Casimir inequalities for a spin-(1, ½, ½, ½) Heisenberg strip with four sites and one heptagon per cell

Each cell n ∈ ℤ has spins aₙ, bₙ, cₙ and dₙ of lengths 1, ½, ½ and ½ (ħ = 1), and

H = Σₙ [aₙ·bₙ + 4 (aₙ·dₙ + cₙ·aₙ₊₁ + bₙ·bₙ₊₁) + 6 dₙ·cₙ₊₁].

Bound the ground-state energy per cell, e, in exact rationals by adding angular momenta.

Bounds and percentage ranges are rounded outwards (lower ends down, upper ends up), but a fraction's decimal after ≈ is rounded to the nearest. The gap and percentages come from the printed bounds.

Averaged over n, let x = ⟨aₙ·bₙ⟩, y = ⟨aₙ·dₙ + cₙ·aₙ₊₁⟩/2, z = ⟨bₙ·bₙ₊₁⟩ and u = ⟨dₙ·cₙ₊₁⟩, so that e = x + 8y + 4z + 6u. A block here is two groups of spins, with one coupling inside each and one between them. The pairs in a group of total length A add up to [A(A + 1) − Σs(s + 1)]/2, and groups of lengths A ≥ B have a scalar product in [−B(A + 1), AB]. A block's lowest level, averaged over its images under the lattice's symmetries, is a linear inequality on the means, and a linear program combines these.

Single bonds give x ≥ −1, y ≥ −1, z ≥ −3/4 and u ≥ −3/4, so e ≥ −1 − 8 − 3 − 9/2 = −33/2 = −16.5.

Blocks of three spins:
- b₂·(b₁ + a₂) ≥ −½×(3/2 + 1), so x + z ≥ −5/4 (the last optimum had −7/4).
- c₂·(d₁ + a₃) ≥ −½×(3/2 + 1), so y + u ≥ −5/4 (was −7/4).
- b₂·(b₁ + b₃) ≥ −½×(1 + 1), so z ≥ −1/2 (was −3/4).
Then e = (x + z) + 2y + 6(y + u) + 3z ≥ −5/4 − 2 − 15/2 − 3/2 = −49/4 = −12.25. An optimal point is x = −3/4, y = −1, z = −1/2, u = −1/4.

Blocks of four spins:
- b₂·(b₁ + a₂ + b₃) ≥ −½×(2 + 1), so x + 2z ≥ −3/2 (was −7/4).
Then e = (x + 2z) + 2y + 6(y + u) + 2z ≥ −3/2 − 2 − 15/2 − 1 = −12. An optimal point is x = −1/2, y = −1, z = −1/2, u = −1/4. Such blocks of five or six gain nothing in x, y, z and u alone.

Bring in the uncoupled p = ⟨bₙ·dₙ + cₙ·bₙ₊₁⟩/2, q = ⟨bₙ·cₙ₊₁ + dₙ·bₙ₊₂⟩/2 and r = ⟨bₙ·bₙ₊₂⟩, which must cancel in the end:
- With a₂ + b₂ of length ½ or 3/2, (c₁ + d₂)·(a₂ + b₂) + a₂·b₂ is at least −1 − 1 = −2 or −5/2 + 1/2 = −2, so x + 2y + 2p ≥ −2.
- (b₁ + b₂ + b₃)² ≥ 3/4 (spin ½ or more) puts its three pairs' sum at or above (3/4 − 3×3/4)/2, so 2z + r ≥ −3/4.
- With d₁ + c₂ of length 0 or 1, −2 b₁·(d₁ + c₂) + d₁·c₂ is at least 0 − 3/4 = −3/4 or −1 + 1/4 = −3/4, so u − 2p − 2q ≥ −3/4.
- With d₁ + b₃ of length 0 or 1, −2 b₁·(d₁ + b₃) + d₁·b₃ is at least 0 − 3/4 = −3/4 or −1 + 1/4 = −3/4, so −2p + q − 2r ≥ −3/4.
Then e = (x + 2y + 2p) + (1/3)y + (17/3)(y + u) + (4/3)z + (4/3)(2z + r) + (1/3)(u − 2p − 2q) + (2/3)(−2p + q − 2r) ≥ −2 − 1/3 − 85/12 − 2/3 − 1 − 1/4 − 1/2 = −71/6 ≈ −11.8333. An optimal point is x = −1/3, y = −1, z = −1/2, u = −1/4, p = 1/6, q = 1/12, r = 1/4.

Bring in the uncoupled t = ⟨aₙ·cₙ₊₁ + dₙ·aₙ₊₂⟩/2, which must cancel in the end:
- With a₁ + b₁ of length ½ or 3/2, −3 c₂·(a₁ + b₁) + a₁·b₁ is at least −3/4 − 1 = −7/4 or −9/4 + 1/2 = −7/4, so x − 3q − 3t ≥ −7/4.
- With d₁ + a₃ of length ½ or 3/2, 3 c₂·(d₁ + a₃) + d₁·a₃ is at least −9/4 − 1 = −13/4 or −15/4 + 1/2 = −13/4, so 3y + 3u + t ≥ −13/4.
Then e = (3/4)(x + 2y + 2p) + (1/4)(x − 3q − 3t) + (1/2)y + (15/4)(y + u) + (3/4)(3y + 3u + t) + z + (3/2)(2z + r) + (3/4)(−2p + q − 2r) ≥ −3/2 − 7/16 − 1/2 − 75/16 − 39/16 − 1/2 − 9/8 − 9/16 = −47/4 = −11.75. An optimal point is x = −1/4, y = −1, z = −1/2, u = −1/4, p = 1/8, q = 0, r = 1/4, t = 1/2.

All two-group blocks of up to six among nine consecutive spins (ordered a₁, b₁, c₁, d₁, a₂, …), with 21 unknowns, give e ≥ −129/11 ≈ −11.7273 from 9 inequalities, a separate certificate that is not printed. The uncoupled p, q, r and t were picked with hindsight, by trying subsets of the means in this program's certificate.

From above, take products of blocks in which two groups at full length are coupled to their least total spin. The projection theorem gives the moments, and a bond between blocks has their product. Periods of 1 and 2 cells were searched.
- Single spins, repeated every two cells: point a₁, c₁, b₂, d₂ up and b₁, d₁, a₂, c₂ down. Then x = −1/2, y = −1/2, z = −1/4 and u = 1/4, so e ≤ −4.
- Pairs, repeated every two cells: couple b₁ with b₂ to a singlet, so that ⟨b₁·b₂⟩ = −3/4; couple a₂ with c₁ to total spin ½, pointing up, so that ⟨c₁·a₂⟩ = −1, ⟨aᶻ₂⟩ = 2/3 and ⟨cᶻ₁⟩ = −1/6; likewise a₃ with c₂, pointing up; point d₁, d₂ down. Then x = 0, y = (−2×1 − 2×1/3)/4 = −2/3, z = (−3/4 + 0)/2 = −3/8 and u = 1/12, so e ≤ −19/3 ≈ −6.3333.
- Up to five spins, repeated every two cells: couple b₁ with b₂ to a singlet, so that ⟨b₁·b₂⟩ = −3/4; couple c₁ + d₂ (spin 1) with a₂ to a singlet, so that, for example, ⟨c₁·a₂⟩ = −1; likewise c₂ + d₃ with a₃. Then x = 0, y = −1, z = (−3/4 + 0)/2 = −3/8 and u = 0, so e ≤ −19/2 = −9.5.

Numerically, locally translation-invariant density matrices on 10 spins certify e ≥ −11.270 (1 s for the best cluster tried), and a matrix-product state of bond dimension 32 certifies e ≤ −10.625 (2 s). The gap between the rational bounds −129/11 (from all two-group blocks) and −19/2 is 2.23, about 21% of |e| ≈ 10.625. By the numerical bounds, the rational lower bound's own error is 20 to 50% of that gap.

The matrix-product state has x = −0.102, y = −0.881, z = −0.428, u = −0.294, p = 0.043, q = −0.007, r = 0.158 and t = 0.299 (uncertified). Its excess over −47/4, which includes its own error, is the sum of each inequality's slack times its multiplier:

inequality | slack | multiplier | product
x + 2y + 2p ≥ −2 | 0.222 | 3/4 | 0.167
x − 3q − 3t ≥ −7/4 | 0.772 | 1/4 | 0.193
y ≥ −1 | 0.119 | 1/2 | 0.060
y + u ≥ −5/4 | 0.075 | 15/4 | 0.281
3y + 3u + t ≥ −13/4 | 0.024 | 3/4 | 0.018
z ≥ −1/2 | 0.072 | 1 | 0.072
2z + r ≥ −3/4 | 0.052 | 3/2 | 0.078
−2p + q − 2r ≥ −3/4 | 0.341 | 3/4 | 0.256

These products, from the rounded means, add up to 1.125.

With coupling J on the u bonds, e = x + 8y + 4z + Ju. Leaving out the uncoupled pairs, the inequalities above give:

J | optimal x, y, z, u | e ≥
0 to 8 | −1/2, −1, −1/2, −1/4 | −21/2 − (1/4)J
8 to 16 | −1/2, −1/2, −1/2, −3/4 | −13/2 − (3/4)J